Moment hierarchy for the spin-1/2 Heisenberg model on the bond-decorated fluorite net, J = (1, 1)

Spins 1/2 sit on the infinite fluorite net with an extra site on every bond. Its 3D cell has eleven sites (A, B1, B2, C1 to C8), and C7(0,0,−1) is C7 shifted by (0,0,−1) cells. Each cell's 16 bonds form two symmetry classes:
class 1, J₁ = 1: A–C1, A–C2, A–C3, A–C4, A–C5, A–C6, A–C7(0,0,−1), A–C8 (making eight-arm stars)
class 2, J₂ = 1: B1–C2, B1–C4(0,−1,0), B1–C7, B1–C8(−1,0,0), B2–C1(0,0,−1), B2–C3, B2–C5(1,0,0), B2–C6(0,1,0) (making four-arm stars)
H = Σ J Sᵢ·Sⱼ counts each bond once, with ħ = 1. Bound the ground-state energy per site, e.

Bounds and proved ranges are rounded outwards (lower ends down, upper ends up). Gaps and percentages come from the printed numbers.

Let c₁, c₂ be the means of ⟨S·S⟩ over each class. Then e = (8/11)c₁ + (8/11)c₂. Squares give a first bound. Their four-spin terms cancel by S×S = iS, and an unbonded pair is given its extreme S·S.
Let S be A's spin, and L₁ the sum over C1, C2, C3, C4, C5, C6, C7(0,0,−1), C8. For U = −5S − 0.5 L₁ + iS×L₁ and V = 2.5 + S·L₁,
  0 ≤ U†·U + V² = 25 + 18S·L₁ + L₁².
On average S·L₁ = 8c₁ and L₁² ≤ 20, so 144c₁ ≥ −45.
Let S be B1's spin, and L₂ the sum over C2, C4(0,−1,0), C7, C8(−1,0,0). For U = −3S − 0.5 L₂ + iS×L₂ and V = 1.5 + S·L₂,
  0 ≤ U†·U + V² = 9 + 10S·L₂ + L₂².
On average S·L₂ = 4c₂ and L₂² ≤ 6, so 40c₂ ≥ −15.
Multiplying by 0.005051 and 1/55 and adding gives e ≥ −0.50003 + R, with the remainder R = −0.00008 c₁ (rounded away from zero). Since c₁ ≤ 1/4, R ≥ −0.00002. So e ≥ −0.5001.

Any state bounds e from above. These repeat a unit along the given cell vectors, perhaps with commuting or disjoint gates on top, so that interval arithmetic can evaluate them on the infinite lattice.
optimized unit | repeated by | e ≤
eleven unentangled spins | (1,0,0) (0,1,0) (0,0,1) | −0.3636
eleven spins with 16 commuting gates exp(−iθSᶻSᶻ), one a bond, in local axes | (1,0,0) (0,1,0) (0,0,1) | −0.4746
one 11-site cluster | (1,0,0) (0,1,0) (0,0,1) | −0.4504
one 12-site and one 10-site cluster joined by four 4-site gates | (1,0,0) (0,1,2) (0,1,0) | −0.4736

The matrix ⟨P†Q⟩ over any list of operators is positive semidefinite in every state. A ground state averaged over symmetries keeps its energy, so entries can be equated under translations and 48 point operations, and many vanish or coincide by spin symmetries and time reversal. Optimizing over the remaining entries, or moments, is a semidefinite program, whose dual certificate is verified in interval arithmetic. Lists are centred on A, B1 and C1, with 1 included, and reach is the sum of an operator's sites' distances from the centre, in bonds. For example, with A, C1, C2 as sites 0 to 2, the matrix's real part, summed over components, includes
P \ Q | S₀ | S₁ | S₂ | iS₀×S₁ | iS₀×S₂
S₀ | 3/4 | c₁ | c₁ | −c₁ | −c₁
S₁ | c₁ | 3/4 | ⟨S₁·S₂⟩ | c₁ | 0
S₂ | c₁ | ⟨S₁·S₂⟩ | 3/4 | 0 | c₁
iS₀×S₁ | −c₁ | c₁ | 0 | 3/8 − (1/2)c₁ | (1/2)⟨S₁·S₂⟩
iS₀×S₂ | −c₁ | 0 | c₁ | (1/2)⟨S₁·S₂⟩ | 3/8 − (1/2)c₁

rung | operators added (how many at each centre) | moments | e ≥ | relative gap to −0.4746 | uncertified c₁, c₂ | seconds
1 | Sᵢ to reach 1 (9+5+3) | 7 | −1.0910 | 130% | −0.75, −0.75 | <0.1
2 | Sᵢ to reach 4 (53+59+62) | 82 | −1.0910 | 130% | −0.75, −0.75 | 0.1
3 | Sᵢ·Sⱼ on bonds to reach 9 (136+124+100) | 266 | −0.7022 | 48% | −0.47, −0.50 | 0.8
4 | Sᵢ×Sⱼ on bonds to reach 7 (64+64+64) | 452 | −0.5294 | 12% | −0.34, −0.39 | 2
5 | rank-2 SᵢSⱼ on bonds to reach 7 (64+64+64) | 452 | −0.5294 | 12% | −0.34, −0.39 | 2
6 | products of spins two steps apart to reach 2 (108+30+33) | 910 | −0.4898 | 3.2% | −0.30, −0.37 | 3
7 | three-spin products to reach 3 (144+40+44) | 1150 | −0.4860 | 2.4% | −0.30, −0.37 | 6
8 | Sᵢ to reach 5 (125+119+86); Sᵢ·Sⱼ on bonds to reach 11 (208+184+196); Sᵢ×Sⱼ on bonds to reach 9 (136+124+100); rank-2 SᵢSⱼ on bonds to reach 9 (136+124+100); products of spins two steps apart to reach 6 (360+468+270); three-spin products to reach 5 (144+40+140) | 4488 | −0.4854 | 2.3% | −0.30, −0.37 | 100
Rank 2 is the symmetric traceless part of the tensor product, and pairs two steps apart get all three products. Three-spin products live on connected triples, as Sᵢ(Sⱼ·Sₖ) and Sᵢ·(Sⱼ×Sₖ). The levels of a four-arm star require 4c₂ ≥ −1.5, but rungs 1, 2, 3, 4 and 5 have −3.00, −3.00, −2.00, −1.56 and −1.56. Rung 6 has −1.48.

Starting from rung 7's −0.4860, each group of operators is either dropped or extended by one shell, and the extensions' gains were used to choose rung 8:
operators | e ≥ if dropped | next reach (how many) | moments | e ≥ if extended
Sᵢ | −0.4889 | 5 (125+119+86) | 1430 | −0.4860
Sᵢ·Sⱼ on bonds | −0.4861 | 11 (208+184+196) | 1388 | −0.4860
Sᵢ×Sⱼ on bonds | −0.4934 | 9 (136+124+100) | 1493 | −0.4860
rank-2 SᵢSⱼ on bonds | −0.4860 | 9 (136+124+100) | 1493 | −0.4860
products of spins two steps apart | −0.4870 | 4 (180+114+135) | 1687 | −0.4857
three-spin products | −0.4898 | 5 (144+40+140) | 1647 | −0.4859
Dropping Sᵢ×Sⱼ on bonds costs most, 0.0074 or 65% of that rung's gap. Of the extensions that were run, that of products of spins two steps apart gains most, 0.0003 or 2.6% of that rung's gap. Adding Sᵢ·Sⱼ on bonds gained 0.3888 at first, but only 0.0001 of that is lost by dropping them now.

Rung 8 raises the −0.5001 worked out above to −0.4854, with a separate certificate that isn't printed. So −0.4854 ≤ e ≤ −0.4746, which is 0.1110 to 0.1218 below the unentangled state's −0.3636. Quantum Monte Carlo on 704 sites at temperature 1/40 gives an uncertified −0.4818 ± 0.0001, 33% of the way from the lower bound to the upper. Minimizing and maximizing a mean under rung 7 and e ≤ −0.4746 bounds it too.
symmetry-averaged mean | rung 8, uncertified | best trial state | proved range
c₁ | −0.299 | −0.293 | −0.309 to −0.278
c₂ | −0.369 | −0.360 | −0.375 to −0.344
S·S on A–B1 (2 steps) | 0.162 | not run | 0.089 to 0.214
S·S on A–C7 (3 steps) | −0.190 | not run | −0.251 to −0.096
S·S on A–A(1,0,0) (4 steps) | 0.169 | not run | ≥ −0.008

At other values of J₂, rung 7 and a state with commuting gates, its repeating unit and angles chosen afresh for each row, give these bounds, beside the rung's uncertified means:
J₂ | e ≥ | e ≤ | relative gap | c₁ | c₂ | S·S on A–B1
0.25 | −0.2872 | −0.2821 | 1.8% | −0.31 | −0.35 | 0.19
0.5 | −0.3527 | −0.3449 | 2.3% | −0.30 | −0.36 | 0.18
0.75 | −0.4191 | −0.4094 | 2.4% | −0.30 | −0.37 | 0.17
1.25 | −0.5532 | −0.5401 | 2.4% | −0.30 | −0.37 | 0.17
1.5 | −0.6205 | −0.6060 | 2.4% | −0.30 | −0.37 | 0.16
2 | −0.7553 | −0.7381 | 2.3% | −0.30 | −0.37 | 0.16